Two-electron density-matrix bounds for the 2-hydroxyallyl radical (C₃H₅O), (7e, 7o)

The model geometry is planar Cs, with these bond lengths in Å: C1–C2 1.38; C2–O 1.37; C2–C3 1.38; C1–H1 1.07; C1–H2 1.07; O–H3 0.96; C3–H4 1.08; C3–H5 1.07. Angles: C3–C2–C1 123°, O–C2–C1 116°, H1–C1–C2 120°, H2–C1–C2 121°, H4–C3–C2 122°, H5–C3–C2 121°, H3–O–C2 110°. Dihedrals: C3–C2–C1–H1 180°, H4–C3–C2–C1 180°, H3–O–C2–C1 180°. H is the Coulomb Hamiltonian of 7 electrons in the 7 natural orbitals of a ²A″ CASSCF/def2-SVP solution, with 12 inner orbitals (11 a′, 1 a″) kept full. This finite model is defined by its integrals in double precision, and its lower bounds say nothing about the continuum.

Orbitals (Cs labels; main atomic weights):
1 (a′): σ(C2–C3, C3–H5); C3 2s 28%, C2 2p 26%, C3 2p 21%
2 (a′): σ(C2–C3, C3–H5); C3 2p 53%, H5 1s 30%
3 (a″): π(C–C); C2 2p 42%, C3 2p 35%
4 (a″): nonbonding π; C1 2p 60%, C3 2p 39%
5 (a″): π*(C–C); C2 2p 51%, C3 2p 27%
6 (a′): σ*(C2–C3, C3–H5); C3 2s 36%, H5 1s 30%, C3 2p 11%
7 (a′): σ*(C2–C3, C3–H5); C3 2p 42%, H5 1s 23%, C2 2s 15%

The determinant Φ with occupations |2221000⟩ and unpaired spins up lies at −191.1594 hartree. E is H's lowest doublet eigenvalue, in millihartree (mEh) from there, and −E will be called the correlation energy. How closely does each positivity condition bound E, and what does it forbid?

Energy bounds are rounded outwards (lower ones down, upper ones up). The gaps and percentages that follow come from the printed numbers, and are rounded down where marked ≥.

⟨H⟩ is linear in the one- and two-electron density matrices (the moments), so its minimum under conditions that every state obeys is a lower bound, here certified in interval arithmetic. The minimizing moments are called the optimum. With annihilators a, occupations n = a†a and their total N, ⟨B†B⟩ ≥ 0 for any linear combination B of monomials aa (D), a†a† (Q) or a†a (G). For aaa (T1) or a†aa (T2), the three-electron terms cancel in ⟨B†B + BB†⟩ ≥ 0. With S_z = S = 1/2, the sum rules are ⟨X(N↑ − 4)⟩ = ⟨X(N↓ − 3)⟩ = ⟨XS₊⟩ = 0 for X = 1 or a†a. They fix 6 ↑↑, 12 ↑↓ and 3 ↓↓ electron pairs, and 3, 12 and 6 hole pairs. The 903 distinct moments fill blocks of these sizes.
operators | A′ | A″
D, Q, ΔS_z = 0 | 25 | 24
D, Q, ΔS_z = ±1 | 9 | 12
G, ΔS_z = 0 | 50 | 48
G, ΔS_z = ±1 | 25 | 24
T1, ΔS_z = ±1/2 | 72 | 75
T1, ΔS_z = ±3/2 | 16 | 19
T2, ΔS_z = ±1/2 | 244 | 246
T2, ΔS_z = ±3/2 | 72 | 75

H couples Φ by V = 109 mEh to a function with occupations |2211100⟩ that lies Δ = 503 above it, so those two alone reach about Δ/2 − √(V² + Δ²/4) = −23. Full CI (392 ²A″ functions) gives a state Ψ with the leading weights |2221000⟩ 0.921, |2211100⟩ 0.041, |2201200⟩ 0.014, |1121011⟩ 0.0038, |1211110⟩ 0.0025, |2021002⟩ 0.0023 and occupations 1.984, 1.980, 1.919, 1.000, 0.080, 0.020, 0.017. Ψ proves E ≤ −83.6155 and is numerically exact, so a lower bound's gap to that is its own slack. Among cheaper upper bounds, CISD (85 functions) gives −80.1, CISDT (233 functions) gives −82.12 and CISDTQ (353 functions) gives −83.588, with excitations counted by orbital occupations.

In the ladder, Pauli caps each spin orbital at one electron. An eigenvalue is the least value of a condition's mean square over B with coefficients of norm 1, and the last column has those below −10⁻⁵ of the next two conditions, at each optimum.
conditions | E ≥ | gap | gap over −E | seconds | eigenvalues
D | −2969 | 2885.3845 | 3451% | 0.3 | Q −2.5, G −8.8
D+Pauli | −1909 | 1825.3845 | 2183% | 0.3 | Q −1.0, G −3.7
DQ | −310 | 226.3845 | 271% | 0.3 | G −0.82, T1 −0.23
DG | −92.70 | 9.0845 | 11% | 0.5 | Q −0.021, T1 −0.019
DQG | −90.16 | 6.5445 | 7.8% | 0.5 | T1 −0.0044, T2 −0.0070
DQG+T1 | −84.917 | 1.3015 | 1.6% | 1.0 | T2 −0.00095
DQG+T2 | −83.7841 | 0.1686 | 0.20% | 6.3 | T1 −0.00002
DQG+T1+T2 | −83.7827 | 0.1672 | 0.20% | 7.6 | –

D alone lets orbital 2 [σ(C2–C3, C3–H5)] hold 3.42 electrons, and Pauli closes 37% of the D gap.

The D+Pauli optimum violates Q, for example on orbitals 1, 2 [σ(C2–C3, C3–H5)]. Take B₁ = a†₂↑a†₂↓ and B₂ = a†₁↑a†₁↓.
rounded mean of | Ψ | D+Pauli
B₁†B₁ = (1−n₂↑)(1−n₂↓) = 1 − n₂↑ − n₂↓ + n₂↑n₂↓ | 0.005 | 0.323
B₂†B₂ = (1−n₁↑)(1−n₁↓) = 1 − n₁↑ − n₁↓ + n₁↑n₁↓ | 0.003 | 0.283
B₁†B₂ = a₂↓a₂↑a†₁↑a†₁↓ = a†₁↑a†₁↓a₂↓a₂↑ | 0.003 | −1.299
In the last column the cross term's size exceeds the Cauchy–Schwarz limit √(0.323×0.283) = 0.302. For B = B₁ + B₂, ⟨B†B⟩ = 0.323 + 0.283 − 2×1.299 = −1.992, against 0.014 in Ψ. In all, Q closes 88% of the D+Pauli gap. Imposing this 2×2 block alone gives E ≥ −1665, or 15% of the gain from Q. All of Q on these 2 orbitals gives E ≥ −1359, or 34% of that gain.

The DQ optimum violates G, for example on orbitals 1 [σ(C2–C3, C3–H5)] and 6, 7 [σ*(C2–C3, C3–H5)]. Take B₁ = a†₁↑a₇↑ and B₂ = a†₆↑a₇↑.
rounded mean of | Ψ | DQ
B₁†B₁ = (1−n₁↑)n₇↑ = n₇↑ − n₁↑n₇↑ | 0.002 | 0.055
B₂†B₂ = (1−n₆↑)n₇↑ = n₇↑ − n₆↑n₇↑ | 0.008 | 0.001
B₁†B₂ = −n₇↑a†₆↑a₁↑ | 0.000 | −0.065
In the last column the cross term's size exceeds the Cauchy–Schwarz limit √(0.055×0.001) = 0.007. For B = B₁ + B₂, ⟨B†B⟩ = 0.055 + 0.001 − 2×0.065 = −0.074, against 0.010 in Ψ. In all, G closes 97% of the DQ gap. Imposing this 2×2 block alone gains next to nothing. All of G on these 3 orbitals gives E ≥ −305, or 2.3% of the gain from G.

The DG optimum violates Q, for example on orbitals 2 [σ(C2–C3, C3–H5)], 3 [π(C–C)], 4 [nonbonding π] and 5 [π*(C–C)]. Take B₁ = a†₄↓a†₅↑, B₂ = a†₃↓a†₄↑ and B₃ = a†₂↑a†₂↓.
rounded mean of | Ψ | DG
B₁†B₁ = (1−n₄↓)(1−n₅↑) = 1 − n₄↓ − n₅↑ + n₄↓n₅↑ | 0.943 | 0.940
B₂†B₂ = (1−n₃↓)(1−n₄↑) = 1 − n₃↓ − n₄↑ + n₃↓n₄↑ | 0.028 | 0.030
B₃†B₃ = (1−n₂↑)(1−n₂↓) = 1 − n₂↑ − n₂↓ + n₂↑n₂↓ | 0.005 | 0.005
B₁†B₂ = a₅↑a₄↓a†₃↓a†₄↑ = a†₃↓a†₄↑a₅↑a₄↓ | −0.161 | −0.168
B₁†B₃ = a₅↑a₄↓a†₂↑a†₂↓ = a†₂↑a†₂↓a₅↑a₄↓ | −0.002 | −0.016
B₂†B₃ = a₄↑a₃↓a†₂↑a†₂↓ = a†₂↑a†₂↓a₄↑a₃↓ | 0.001 | −0.004
For B = B₁ + 5B₂ + 4B₃, the last column gives ⟨B†B⟩ = 0.940 + 25×0.030 + 16×0.005 − 10×0.168 − 8×0.016 − 40×0.004 = −0.198, against 0.137 in Ψ. In all, Q closes 28% of the DG gap. Imposing this 3×3 block alone gives E ≥ −92.65, or 2.0% of the gain from Q. All of Q on these 4 orbitals gives E ≥ −92.38, or 13% of that gain.

The DQG optimum violates T1, for example on orbitals 2 [σ(C2–C3, C3–H5)] and 6, 7 [σ*(C2–C3, C3–H5)]. For B = a₇↓a₆↓a₂↓ (braces are anticommutators), {B†, B} = n₂↓n₆↓n₇↓ + (1−n₂↓)(1−n₆↓)(1−n₇↓) = 1 − n₂↓ − n₆↓ − n₇↓ + n₂↓n₆↓ + n₂↓n₇↓ + n₆↓n₇↓ has the mean 0.001 in Ψ, but −0.002 in that optimum. In all, T1 closes 80% of the DQG gap. Imposing this inequality alone gives E ≥ −90.08, or 1.5% of the gain from T1. All of T1 on these 3 orbitals gives E ≥ −90.06, or 1.9% of that gain.

The DQG optimum violates T2, for example on orbitals 1, 2 [σ(C2–C3, C3–H5)]. Take B₁ = a†₁↓a₂↑a₁↑ and B₂ = a†₂↓a₂↑a₁↑.
rounded mean of | Ψ | DQG
{B₁†, B₁} = n₁↑(1−n₁↓)n₂↑ + (1−n₁↑)n₁↓(1−n₂↑) = n₁↓ − n₁↑n₁↓ + n₁↑n₂↑ − n₁↓n₂↑ | 0.0035 | 0.0006
{B₂†, B₂} = n₁↑n₂↑(1−n₂↓) + (1−n₁↑)(1−n₂↑)n₂↓ | 0.0027 | 0.0000
{B₁†, B₂} = −[n₁↑n₂↑ − (1−n₁↑)(1−n₂↑)]a†₂↓a₁↓ = (1 − n₁↑ − n₂↑)a†₂↓a₁↓ | 0.0012 | 0.0015
In the last column B₂ has a mean square of about zero, which by Cauchy–Schwarz leaves no room for such a cross term. For B = B₁ − B₂, ⟨B†B + BB†⟩ = 0.0006 + 0.0000 − 2×0.0015 = −0.0024, against 0.0038 in Ψ. In all, T2 closes 97% of the DQG gap. Imposing this 2×2 block alone gives E ≥ −90.14, or 0.3% of the gain from T2. All of T2 on these 2 orbitals gives E ≥ −90.14, or 0.3% of that gain.

T2 closes 87% of the DQG+T1 gap. Its eigenvalue −0.00095 at that optimum belongs to B = 0.33 a†₇↑a₆↑a₂↑ + 0.28 n₇↑a₁↑ − 0.28 a†₁↓a₂↓a₂↑ + 0.26 n₇↓a₁↑ + 0.22 n₆↓a₁↑ + …

The optima's moments, here and above, are uncertified. In this selection, n with no arrow counts both spins, and S is an orbital's spin.
rounded mean of | Ψ | DQG+T1+T2 | DQG+T1 | DQG | DQ
n₁ | 1.984 | 1.984 | 1.983 | 1.981 | 1.818
n₂ | 1.980 | 1.980 | 1.979 | 1.978 | 1.758
n₃ | 1.919 | 1.919 | 1.918 | 1.912 | 1.658
n₄ | 1.000 | 1.001 | 1.001 | 1.002 | 1.028
n₅ | 0.080 | 0.081 | 0.082 | 0.087 | 0.318
n₆ | 0.020 | 0.020 | 0.020 | 0.022 | 0.227
n₇ | 0.017 | 0.017 | 0.017 | 0.019 | 0.193
a†₅↑a†₅↓a₃↓a₃↑ | −0.117 | −0.117 | −0.118 | −0.121 | −0.212
a†₇↑a†₇↓a₂↓a₂↑ | −0.050 | −0.050 | −0.051 | −0.059 | −0.119
a†₆↑a†₆↓a₁↓a₁↑ | −0.045 | −0.045 | −0.047 | −0.052 | −0.121
S₄·S₅ | −0.021 | −0.021 | −0.021 | −0.023 | 0.008
S₃·S₄ | −0.021 | −0.021 | −0.021 | −0.022 | 0.024

So −83.7827 ≤ E ≤ −83.6155. CISD provably holds at least 80.1/90.16 ≥ 88.8% of the correlation energy by DQG, and 80.1/83.7827 ≥ 95.6% by DQG+T1+T2.